Casimir bounds for a Heisenberg magnet on an open chain of ten sites

Site i has spin sᵢ and spin vector Sᵢ (ħ = 1). Enclose the lowest eigenvalue E₀ of
  (a) H = S₁·S₂ + 2S₂·S₃ + 3S₃·S₄ + 3S₄·S₅ + 2S₅·S₆ + 3S₆·S₇ + 3S₇·S₈ + 2S₈·S₉ + S₉·S₁₀, with spin 3/2 on sites 1, 2, 4, 7, 9 and 10; 1/2 on sites 3, 5, 6 and 8
  (b) H = S₁·S₂ + S₂·S₃ + S₃·S₄ + S₄·S₅ + 3S₅·S₆ + S₆·S₇ + S₇·S₈ + S₈·S₉ + S₉·S₁₀, with all spins 1/2
  (c) H = S₁·S₂ + 2S₂·S₃ + S₃·S₄ + 2S₄·S₅ + 2S₅·S₆ + 2S₆·S₇ + S₇·S₈ + 2S₈·S₉ + S₉·S₁₀, with all spins 1/2

Bounds are rounded outwards (lower ones down, upper ones up). Percentages come from the rounded numbers as printed.

(a) Giving each term its own lowest eigenvalue, E₀ ≥ −29. Larger blocks can do better, and the addition of angular momenta solves some of them.

If the spins of two groups of sites add up to p ≥ q, the scalar product of their spin vectors is at least −q(p + 1). Allowing stars (a site with some of its neighbours), write H as the sum of the left sides in
  S₂·(S₁ + S₃) ≥ −(3/2)·3 = −9/2
  S₃·(S₂ + S₄) ≥ −(1/2)·4 = −2
  2S₄·(S₃ + S₅) ≥ −2·1·(5/2) = −5
  S₅·(S₄ + S₆) ≥ −(1/2)·3 = −3/2
  S₆·(S₅ + S₇) ≥ −3/2
  2S₇·(S₆ + S₈) ≥ −5
  S₈·(S₇ + S₉) ≥ −2
  S₉·(S₈ + S₁₀) ≥ −9/2
The shared terms add up: 1 + 1 = 2 for S₂·S₃, S₅·S₆, S₈·S₉; 1 + 2 = 3 for S₃·S₄, S₆·S₇; 2 + 1 = 3 for S₄·S₅, S₇·S₈. So E₀ ≥ −26.

For an upper bound, take the state with
  S₃ + S₅ (spin 1) and S₄ coupled to spin 1/2 down, with scalar product −5/2 and ⟨S₃ᶻ⟩ = ⟨S₅ᶻ⟩ = 1/6, ⟨S₄ᶻ⟩ = −5/6
  S₇ and S₆ + S₈ (spin 1) coupled to spin 1/2 up, with scalar product −5/2 and ⟨S₆ᶻ⟩ = ⟨S₈ᶻ⟩ = −1/6, ⟨S₇ᶻ⟩ = 5/6
  the singlets S₁·S₂ = S₉·S₁₀ = −15/4
In a group of sites at its largest spin p, Sᵢ acts as sᵢ/p times the group's spin, and an inner bond gives sᵢsⱼ. The moments follow from a rule: if spins p and q are coupled to total spin S with Sᶻ = S, the first has the mean z component [S(S+1) + p(p+1) − q(q+1)]/(2S + 2). A bond between separate factors of the state gives ⟨Sᵢᶻ⟩⟨Sⱼᶻ⟩. This gives ⟨H⟩ = −15/4 + 3·(−5/4) + 3·(−5/4) + 2·(1/6)·(−1/6) + 3·(−5/4) + 3·(−5/4) − 15/4 = −203/9 ≤ −22.5555.

Hence −26 ≤ E₀ ≤ −22.5555, a gap of 15% of the trial energy's depth below the spectrum's mean (at 0).

(b) Term by term, E₀ ≥ −33/4.

Allowing stars, write H as the sum of the left sides in
  S₁·S₂ ≥ −(1/2)·(3/2) = −3/4
  S₅·S₆ ≥ −3/4
  S₉·S₁₀ ≥ −3/4
  S₃·(S₂ + S₄) ≥ −(1/2)·2 = −1
  S₅·(S₄ + S₆) ≥ −1
  S₆·(S₅ + S₇) ≥ −1
  S₈·(S₇ + S₉) ≥ −1
Here 1 + 1 + 1 = 3 for S₅·S₆. So E₀ ≥ −25/4 = −6.25.

For an upper bound, take 2a − b − c, where a = (1,2)(3,4)(5,6)(7,8)(9,10), b = (1,2)(3,4)(5,6)(7,10)(8,9), c = (1,4)(2,3)(5,6)(7,8)(9,10) are products of singlets (↑↓ − ↓↑)/√2. Between two of them, Sᵢ·Sⱼ is −3/4 or 3/4 times the overlap if their bonds link i to j in an odd or even number of steps, and otherwise 0. So
  ⟨a|H|a⟩ = (3/4)(−1 − 1 − 3 − 1 − 1) = −21/4
  ⟨a|b⟩ = −1/2, ⟨a|H|b⟩ = (−3/8)(−1 − 1 − 3 − 1 − 1 − 1) = 3
  ⟨a|c⟩ = −1/2, ⟨a|H|c⟩ = (−3/8)(−1 − 1 − 1 − 3 − 1 − 1) = 3
  ⟨b|H|b⟩ = (3/4)(−1 − 1 − 3 − 1) = −9/2
  ⟨b|c⟩ = 1/4, ⟨b|H|c⟩ = (3/16)(−1 − 1 − 1 − 3 − 1 − 1 − 1) = −27/16
  ⟨c|H|c⟩ = (3/4)(−1 − 3 − 1 − 1) = −9/2
and ⟨H⟩ = [4·(−21/4) − 4·3 − 4·3 − 9/2 + 2·(−27/16) − 9/2]/[4 − 4·(−1/2) − 4·(−1/2) + 1 + 2·(1/4) + 1] = −153/28 ≤ −5.4642.

Hence −6.25 ≤ E₀ ≤ −5.4642, a gap of 14% of the trial energy's depth below the spectrum's mean (at 0). Numerically (uncertified) E₀ ≈ −5.5952, so the lower bound has 83% of the slack.

(c) Term by term, E₀ ≥ −21/2.

Allowing stars, write H as the sum of the left sides in
  2S₆·S₇ ≥ −2·(1/2)·(3/2) = −3/2
  S₂·(S₁ + S₃) ≥ −1
  S₃·(S₂ + S₄) ≥ −1
  2S₅·(S₄ + S₆) ≥ −2·(1/2)·2 = −2
  S₈·(S₇ + S₉) ≥ −1
  S₉·(S₈ + S₁₀) ≥ −1
Here 1 + 1 = 2 for S₂·S₃, S₈·S₉. So E₀ ≥ −15/2 = −7.5.

For an upper bound, take −a + 2b − c − d, where a = (1,2)(3,10)(4,5)(6,7)(8,9), b = (1,10)(2,3)(4,5)(6,7)(8,9), c = (1,10)(2,3)(4,7)(5,6)(8,9), d = (1,8)(2,3)(4,5)(6,7)(9,10). So
  ⟨a|H|a⟩ = (3/4)(−1 − 2 − 2 − 2) = −21/4
  ⟨a|b⟩ = −1/2, ⟨a|H|b⟩ = (−3/8)(−1 − 2 − 2 − 2 − 2) = 27/8
  ⟨a|c⟩ = 1/4, ⟨a|H|c⟩ = (3/16)(−1 − 2 − 2 − 2 − 2 − 2) = −33/16
  ⟨a|d⟩ = 1/4, ⟨a|H|d⟩ = (3/16)(−1 − 2 − 2 − 2 − 2 − 1) = −15/8
  ⟨b|H|b⟩ = (3/4)(−2 − 2 − 2 − 2) = −6
  ⟨b|c⟩ = −1/2, ⟨b|H|c⟩ = (−3/8)(−2 − 2 − 2 − 2 − 2) = 15/4
  ⟨b|d⟩ = −1/2, ⟨b|H|d⟩ = (−3/8)(−2 − 2 − 2 − 2 − 1) = 27/8
  ⟨c|H|c⟩ = (3/4)(−2 − 2 − 2) = −9/2
  ⟨c|d⟩ = 1/4, ⟨c|H|d⟩ = (3/16)(−2 − 2 − 2 − 2 − 2 − 1) = −33/16
  ⟨d|H|d⟩ = (3/4)(−2 − 2 − 2 − 1) = −21/4
and ⟨H⟩ = [−21/4 − 4·(27/8) + 2·(−33/16) + 2·(−15/8) + 4·(−6) − 4·(15/4) − 4·(27/8) − 9/2 + 2·(−33/16) − 21/4]/[1 − 4·(−1/2) + 2·(1/4) + 2·(1/4) + 4 − 4·(−1/2) − 4·(−1/2) + 1 + 2·(1/4) + 1] = −186/29 ≤ −6.4137.

Hence −7.5 ≤ E₀ ≤ −6.4137, a gap of 17% of the trial energy's depth below the spectrum's mean (at 0). Numerically E₀ ≈ −6.6331, so the lower bound has 80% of the slack.